A two-dimensional electron and a repulsive charge in a magnetic field, with a flux line: moment bounds

In effective atomic units H = ½(p + A)² + 1/r in the continuum plane, with A_φ = 2r + 0.5/r and no spin. Enclose E, the lowest level that goes as e^(imφ) with m = −3 and vanishes at the origin.

Bounds are rounded outwards (lower ones down, upper ones up). Gaps and percentages come from the printed numbers.

The radial potential is 3.125/r² + 1/r − 5 + 2r². Without the charge, the lowest radial function is g = r^(5/2) exp(−r²), at 2. Write E = 2 − b. Then b < 0, and g as a trial gives b ≥ −0.852 > −2.

The true radial function ψ is positive, so μⱼ = ∫rʲgψ dr are moments of a positive measure. Testing the equation against rʲg gives (b + 2j)μⱼ₊₁ = −μⱼ + ½j(j + 5)μⱼ₋₁. From μ₀ = 1,
  μ₁ = −1/b
  μ₂ = (−μ₁ + 3μ₀)/(b + 2) = (1 + 3b)/[b(2 + b)]
  μ₃ = (−μ₂ + 7μ₁)/(b + 4) = (−15 − 10b)/[b(2 + b)(4 + b)]
  μ₄ = (−μ₃ + 12μ₂)/(b + 6) = (63 + 166b + 36b²)/[b(2 + b)(4 + b)(6 + b)]
  μ₅ = (−μ₄ + 18μ₃)/(b + 8) = (−1683 − 1516b − 216b²)/[b(2 + b)(4 + b)(6 + b)(8 + b)]
  μ₆ = (−μ₅ + 25μ₄)/(b + 10) = (14283 + 36291b + 11566b² + 900b³)/[b(2 + b)(4 + b)(6 + b)(8 + b)(10 + b)]

So every Hankel determinant of the moments is positive. Each is cleared of positive factors here, and solved within the interval left so far.
  μ₀μ₂ − μ₁²: −2 + 3b² > 0, so b ≤ −0.81649.
  μ₁μ₃ − μ₂²: 26 + 10b − 32b² − 9b³ > 0, so b ≥ −0.84794.
  3×3, from μ₀ to μ₄: −336 + 440b + 1684b² − 72b³ − 1584b⁴ − 701b⁵ − 81b⁶ > 0, so b ≤ −0.83583.
  3×3, from μ₁ to μ₅: 187056 + 320376b − 11252b² − 336388b³ − 302154b⁴ − 111891b⁵ − 18292b⁶ − 1080b⁷ > 0, so b ≥ −0.83662.
  4×4, from μ₀ to μ₆: 133062912 + 454139136b + 165869376b² − 957426496b³ − 1166358224b⁴ − 13898496b⁵ + 767655720b⁶ + 605574016b⁷ + 231104364b⁸ + 50528892b⁹ + 6427707b¹⁰ + 441582b¹¹ + 12636b¹² > 0, so b ≤ −0.83629.

To illustrate, take b a little off the final result. At b = −0.85, μ₁ to μ₃ are 1.17647, 1.58568 and 2.11099, and the matrix from μ₁ has pivots 1.18 and −0.026. At b = −0.83, μ₁ to μ₄ are 1.204819, 1.534342, 2.176464 and 3.140357, and the matrix from μ₀ has pivots 1.00, 0.0828 and −0.51. So both are excluded.

Exact root isolation continues this, with abs(b) taken at the last upper bound:
last moment | degree in b | b ≥ | b ≤ | gap/abs(b) | seconds
μ₂ | 2 | −0.852 | −0.816 | 0.043 | 0.002
μ₃ | 3 | −0.848 | −0.816 | 0.038 | 0.003
μ₄ | 6 | −0.848 | −0.835 | 0.016 | 0.003
μ₅ | 7 | −0.83662 | −0.83583 | 9.4e-4 | 0.003
μ₆ | 12 | −0.83662 | −0.83629 | 3.9e-4 | 0.005
μ₇ | 14 | −0.836323 | −0.836294 | 3.5e-5 | 0.009
μ₈ | 20 | −0.836323 | −0.836311 | 1.4e-5 | 0.01
μ₉ | 22 | −0.8363123 | −0.8363110 | 1.6e-6 | 0.02
μ₁₀ | 30 | −0.83631229 | −0.83631177 | 6.2e-7 | 0.04
So 2.83631177 ≤ E ≤ 2.83631229. First-order theory gives b ≈ −√2·Γ(3)/Γ(7/2) ≈ −0.8511, which overstates the repulsion by 1.8%.